Temple and Schur bounds for Ni₄ as a butterfly

All 4 sites are Ni²⁺ (s = 1). H = Σ J Sᵢ·Sⱼ over 5 bonds (model values, cm⁻¹):
J = 12 on 1–2
J = 8 on 1–3, 1–4, 2–3
J = 7 on 2–4
Bound E(S), the lowest energy of total spin S, and find the ground state's spin.

Bounds are rounded outwards (lower ones down, upper ones up), and the squared elements w and the terms of Schur's sum are rounded up. Errors and differences come from the printed numbers.

With S(…) summing spins, H is H₀ = 12 S₁·S₂ + 8 S(1,2)·S(3,4) plus V = −S₂·S₄. If S(1,2) and S(3,4) have spins a and b, H₀ has Kambe's levels ε = 2 a(a+1) − 4 b(b+1) + 4 S(S+1) − 24. Also −S₂·S₄ ≥ −1×1 = −1.

By Weyl, a sector's nth level is at least its nth ε − 1; ρ is this bound for n = 2. Its first Kambe state has ⟨H⟩ = η ≥ E, where each bond of V adds J × projection factors × the dot product of the groups it joins. V's squared elements w to other states follow from 6j symbols, and only nonzero ones are listed. Temple gives E ≥ η − Σw/(ρ − η) if η < ρ. The Schur complement gives E ≥ L if L < ρ and Σ w/(ε − 1 − L) ≤ η − L.

S = 1, 6 multiplets: (a, b) = (1, 2) at ε = −36, (2, 2) at −28, (0, 1) at −24, (1, 1) at −20, …
  η = −36 − 1×(1/2)×(1/2)×(−3) = −35.25, and ρ = −29.
  To (2, 2) at −28: w = 3/16 = 0.1875
  To (0, 1) at −24: w < 0.5556
  To (1, 1) at −20: w < 0.1042
  To (2, 1) at −12: w < 0.006945
  Temple: E ≥ −35.25 − 0.854245/6.25 ≥ −35.3867.
  Schur: L = −35.3409 works, as 0.1875/6.3409 + 0.5556/10.3409 + 0.1042/14.3409 + 0.006945/22.3409 ≤ 0.02957 + 0.05373 + 0.00727 + 0.00032 = 0.09089 ≤ 0.0909.

S = 0, 3 multiplets: (a, b) = (2, 2) at ε = −36, (1, 1) at −28, (0, 0) at −24.
  η = −36 − 1×(1/2)×(1/2)×(−6) = −34.5, and ρ = −29.
  To (1, 1) at −28: w < 0.4167
  Temple: E ≥ −34.5 − 0.4167/5.5 ≥ −34.5758.
  Schur: L = −34.5748 works, as 0.4167/5.5748 ≤ 0.07475 ≤ 0.0748.

Diagonalization certifies −35.330791 ≤ E(1) ≤ −35.330790. Errors from that upper end, relative to η − E ≈ −35.25 + 35.33079 = 0.08079, with Schur and Ritz keeping the lowest Kambe states exactly:
  Weyl: ≥ −37 (2066%)
  Temple: ≥ −35.3867 (69%)
  1 state: ≥ −35.3409 (13%), ≤ −35.25 (100%)
  2 states: ≥ −35.3344 (4.5%), ≤ −35.2720 (73%)
  3 states: ≥ −35.33174 (1.2%), ≤ −35.3209 (12%)
  4 states: ≥ −35.330798 (<0.01%), ≤ −35.33063 (0.20%)
With the true second level, about −26.784, in place of ρ, Temple's formula would give −35.25 − 0.854245/8.466 ≈ −35.3509, an error of 25%.

For other spins Weyl gives E(2) ≥ −25 from (0, 2), E(3) ≥ 3 from (1, 2), E(4) ≥ 43 from (2, 2). So S = 1 is lowest, by between −34.5748 + 35.33079 = 0.75599 and −34.5 + 35.330791 = 0.830791 cm⁻¹.